Is there a complete gap above band 3 of a hexagonal lattice with plane group p31m?

An atom in the infinite continuum has H = −∇² + V with

V = 0.6 [sin(2x − y) − sin(x − 2y) − sin(x + y)] − 0.8 [cos 2x + cos 2y + cos(2x − 2y)].

The coordinates are the phases bᵢ·r of the cell's reciprocal basis, so ∇² = ∂x² + ∂x∂y + ∂y², with energies in units of ħ²b₁²/2m. Reciprocal vectors G = (h, j) have integer entries, and |G|² = h² + hj + j². Bound Δ = min E₄(k) − max E₃(k), over the whole Brillouin zone of the primitive cell.

Bounds are rounded outwards (lower ones down, upper ones up), and squared distances are rounded up. Percentages and bounds on Δ come from the printed numbers, unless marked “before rounding” or “by slope”.

Term by term V ≥ −(0.6×3 + 0.8×3) = −4.2, and subdividing the cell proves V ≥ v = −2.83. Treated as separate oscillators (uncertified), the wells give Δ ≈ 0.28.

well at (in units of π) | per primitive cell | V | curvatures κ | quanta √(2κ) | lowest level
(0, 0.89) | 3 | −2.82 | 5.15, 5.35 | 3.21, 3.27 | 0.42
(0, 0) | 1 | −2.40 | 4.80, 4.80 | 3.10, 3.10 | 0.70

Symmetry and time reversal leave 1/12 of the zone, a triangle with corners Γ = (0, 0), M = (1/2, 0) and K = (1/3, 1/3), where |k|² ≤ 1/3. Plane waves up to a cutoff give upper bounds. On the rest H(k) ≥ d(G) = (|G| − |k|max)² − 2.83. If every d exceeds 0.4, subtracting Σ V|G⟩⟨G|V/(d − 0.4) over them (Schur) gives a lower matrix, whose levels below 0.4 are lower bounds at every k. Where a coarse search puts the edges, the two matrices give:

G² up to | waves | least d | E₃ at Γ | E₄ at Γ
3 | 13 | (√4 − 0.577)² − 2.83 ≈ −0.8 | ≤ 0.156, no lower bound | ≤ 0.351, no lower bound
4 | 19 | (√7 − 0.577)² − 2.83 ≈ 1.4 | [−0.590, 0.086] | [−0.304, 0.349]
13 | 55 | (√16 − 0.577)² − 2.83 ≈ 8.9 | [−0.0389, −0.0365] | [0.22650, 0.22750]
27 | 97 | (√28 − 0.577)² − 2.83 ≈ 19.4 | [−0.037844, −0.037828] | [0.226899, 0.226910]

With 97 waves, the symmetry points and corners show that Δ ≤ 0.227 + 0.038 = 0.265:

k | levels for V = 0 | lower bands, roughly | E₃ | E₄
Γ | 0, 1 (×6) | −0.45, −0.04 | [−0.038, −0.037] | [0.226, 0.227]
M | 1/4 (×2), 3/4 (×2) | −0.28, −0.26 | [−0.089, −0.088] | [0.238, 0.239]
K | 1/3 (×3), 4/3 (×3) | −0.23, −0.23 | [−0.199, −0.198] | [0.266, 0.267]

In between, use that H(k) − |k|² is affine in k. Cut the domain into six cells and freeze the three lowest states of each centre. Their top Ritz value is at least E₃ and convex in k, so the corners prove E₃ ≤ −0.029:

corners | top Ritz value there
Γ, (1/8, 0), (1/24, 1/24) | −0.029, −0.041, −0.040
(1/24, 1/24), (1/8, 0), (1/12, 1/12) | −0.038, −0.044, −0.050
(1/12, 1/12), (1/4, 0), (1/6, 1/6) | −0.040, −0.052, −0.084
(1/8, 0), (1/4, 0), (1/12, 1/12) | −0.044, −0.058, −0.046
(1/6, 1/6), M, K | −0.067, −0.032, −0.172
(1/4, 0), M, (1/6, 1/6) | −0.054, −0.064, −0.073

For E₄, cut the domain afresh, and in each cell add to the lower matrix a large multiple of the projector on the centre's three lowest states. That has rank three, so the least eigenvalue μ is still at most E₄. For any point c, μ − |k − c|² is concave in k, so its least value at the corners bounds the whole cell. With rounded entries this gives E₄ ≥ 0.204:

corners | μ there | c | squared distance to c | least difference
Γ, (1/8, 0), (1/12, 1/12) | 0.221, 0.225, 0.224 | (0.04, 0.04) | 0.005, 0.006, 0.006 | 0.216
(1/12, 1/12), (1/4, 0), (1/6, 1/6) | 0.223, 0.223, 0.231 | (0.17, 0.05) | 0.006, 0.005, 0.014 | 0.217
(1/8, 0), (1/4, 0), (1/12, 1/12) | 0.225, 0.225, 0.224 | (0.16, 0.04) | 0.005, 0.007, 0.005 | 0.218
(1/6, 1/6), (1/3, 1/12), K | 0.230, 0.231, 0.257 | (0.25, 0.2) | 0.011, 0.011, 0.036 | 0.219
(1/4, 0), M, (1/6, 1/6) | 0.225, 0.229, 0.224 | (0.32, 0.09) | 0.020, 0.025, 0.018 | 0.204
(1/3, 1/12), M, K | 0.236, 0.218, 0.250 | (0.45, 0.1) | 0.016, 0.008, 0.041 | 0.209

Conversely, E₃ ≥ −0.037844 at Γ and E₄ ≤ 0.226857 at (1/16, 0), found by the bisection below, so Δ ≤ 0.264701. The slack is the distance to that, as a share of its size. Now bisect the worst cell repeatedly, each half keeping its parent's bound if that is better. Here the corner values and distances aren't rounded. For comparison, the last column uses only that √(E + 2.83) has slope at most 1 in k, with at least as many cells.

cells | max E₃ ≤ | min E₄ ≥ | Δ ≥ | slack | time | Δ ≥, by slope
1 + 1 | 0.166 | 0.118 | −0.048 | 118% | 17 ms | −2.027
6 + 6 | −0.029 | 0.206 | 0.235 | 11% | 0.2 s | −0.755
24 + 24 | −0.0378 | 0.2246 | 0.2624 | 0.87% | 0.7 s | −0.226
24 + 100 | −0.03782 | 0.22670 | 0.26452 | 0.068% | 1.7 s | 0.054
24 + 400 | −0.037828 | 0.226834 | 0.264662 | 0.015% | 5.5 s | 0.182

So 0.264662 ≤ Δ ≤ 0.264701, and the gap is complete. Before rounding, the cutoff's uncertainty in the two levels behind the upper bound makes up 70% of this interval. Discarding the cells whose bounds rule them out puts the maximum within 0.019 of Γ and the minimum within 0.066 of (1/16, 0), up to symmetry. The oscillator estimate is about 1.1 times the gap.

The same proof at other depths gives:

V scaled by | max E₃ | min E₄ | Δ
0.25 | [0.808, 0.809] | [0.779, 0.780] | [−0.030, −0.028]
0.5 | [0.567, 0.568] | [0.693, 0.695] | [0.125, 0.128]
0.75 | [0.282, 0.283] | [0.480, 0.481] | [0.197, 0.199]
1 | [−0.037844, −0.037828] | [0.226834, 0.226857] | [0.264662, 0.264701]

The gap opens between 0.25 and 0.5 times this depth.